Hydrogen in a hard sphere with a cubic field and a magnetic field

In atomic units and without spin, H = ½(p + A)² − 1/r + 0.003(x⁴ + y⁴ + z⁴ − 3x²y² − 3y²z² − 3z²x²), with A = 0.45(−y, x, 0), in the continuum ball r < 4, with ψ = 0 at its wall. Enclose E, the lowest level with L_z ≡ 1 mod 4 and odd parity in z. Levels are counted within that sector.

Bounds are rounded outwards (lower ones and floors down, upper ones up). Gaps come from the printed numbers.

Split off U = 0.003(x⁴ + y⁴ + z⁴ − 3x²y² − 3y²z² − 3z²x²) + 0.10125(x² + y²), which is at least −0.512 in the ball. The rest, including 0.45L_z, separates, and local energies bound its first levels:
level | orbital (m) | at least | with U = −0.512
1 | 5g (−3) | 0.3799 | −0.1321
2 | 3d (1) | 1.0713 | 0.5593
3 | 9l (−7) | 1.6388 | 1.1268
4 | 7i (−3) | 1.7656 | 1.2536
5 | 5g (1) | 2.1799 | 1.6679

Try f = r²(4 − r)Y(2, 1), where Y(ℓ, m) are normalized spherical harmonics with Condon–Shortley signs.
  (x⁴ + y⁴ + z⁴ − 3x²y² − 3y²z² − 3z²x²)Y(2, 1) = r⁴[−(4/21)Y(2, 1) + (5√6/231)Y(4, 1) − (5√42/231)Y(4, −3) + (5√30030/6006)Y(6, 5) + (5√455/429)Y(6, 1) + (0.033693)Y(6, −3)], and ⟨r⁴⟩ = 10752/143.
  (x² + y²)Y(2, 1) = r²[(4/7)Y(2, 1) − (2√6/21)Y(4, 1)], and ⟨r²⟩ = 448/55.
With ⟨½p²⟩ = 9/8 and ⟨1/r⟩ = 3/8, ⟨H⟩ ≈ 1.125 − 0.375 + 0.45 − 0.042965 + 0.47127, so E ≤ 1.6284, and the variance is 0.7876. Temple's bound E ≥ ⟨H⟩ − variance/(ρ − ⟨H⟩) needs a floor ρ under level 2 but above ⟨H⟩, and 0.5593 is too low.

To raise it, replace U by sU − 0.512(1 − s), so that every level rises with s. A floor ρ for one level then stays valid at larger s. There, each negative root of (H − ρ)v = μ(H − ρ)²v in a basis gives a floor ρ + 1/μ for one of the levels below (Lehmann). With 168 polynomials, and each s chosen beforehand from their Ritz values:
s | floor used | new floors, from level 1 | seconds, given the matrices
0.35 | 1.6679 for level 5 | 0.2396, 0.8578, 1.5883, 1.6236 | 0.05
1 | 1.5883 for level 3 | 0.9054, 1.3930 | 0.01
With ρ = 1.3930 as the floor for level 2, the single function f still gives nothing. Four orthogonal functions, each normalized, do better:
function | row of H | row of H² | coefficient
r⁴(4 − r)Y(4, −3) | 1.4421, 1.3060, −0.2344, −0.0099 | 6.0214, 16.2515, −1.3235, −1.0247 | 20
r⁴(4 − r)(r − 22/7)Y(4, −3) | 1.3060, 4.4581, −0.1134, −0.1882 | 16.2515, 55.0272, −1.7560, −3.2672 | −6
r⁶(4 − r)Y(6, −3) | −0.2344, −0.1134, 3.2476, 2.2269 | −1.3235, −1.7560, 23.3466, 52.7064 | 3
r⁶(4 − r)(r − 10/3)Y(6, −3) | −0.0099, −0.1882, 2.2269, 7.9029 | −1.0247, −3.2672, 52.7064, 168.1455 | −1
That mixture has ⟨H⟩ ≈ 421.7535/446 ≈ 0.9456, ⟨H²⟩ ≈ 457.3833/446 ≈ 1.0255 and variance 0.131, so 0.65 ≤ E ≤ 0.95.

Lehmann's lower bound is Temple's for the best mixture. Here it and Ritz's upper bound use polynomials in r, x, y and z that vanish at the wall, and Δ ≈ 0.488 is the distance to level 2.
degree | functions | Lehmann from 1.3930 | Ritz | gap/Δ | seconds, given the matrices
3 | 1 | no bound | 1.6284 | – | 0.003
4 | 2 | no bound | 1.4185 | – | 0.003
5 | 5 | −155 | 2 | 320 | 0.003
6 | 8 | 0.61 | 0.96 | 0.72 | 0.003
7 | 14 | 0.862 | 0.918 | 0.11 | 0.003
9 | 30 | 0.9028 | 0.9061 | 0.0068 | 0.004
11 | 55 | 0.90518 | 0.90546 | 5.7e-4 | 0.005
13 | 91 | 0.9054271 | 0.9054351 | 1.6e-5 | 0.007
16 | 168 | 0.905434457 | 0.905434506 | 1.0e-7 | 0.02
The first floor, 0.5593, is below E itself.

The best function has ⟨x⁴ + y⁴ + z⁴ − 3x²y² − 3y²z² − 3z²x²⟩ ≈ −17.5 (f has −14.3) and ⟨x² + y²⟩ ≈ 5.36 (f has 4.65), and its largest weights are 0.98155 on Y(4, −3), 0.01589 on Y(6, −3), 0.00177 on Y(2, 1), 6.9e-4 on Y(8, −7) and 7.1e-5 on Y(4, 1) (uncertified).

Scaling the applied fields:
factor | steps in s | level 2's floor before | after | lower | upper
0.1 | 0 | 1.5437 | 1.5437 | 0.667194 | 0.667195
0.3 | 1 | 1.1713 | 1.3661 | 0.781513 | 0.781515
0.7 | 1 | 0.5779 | 1.0994 | 1.037620 | 1.037621
1 | 2 | 0.5593 | 1.3930 | 0.905434 | 0.905435
At factor 1.3 no bound was found.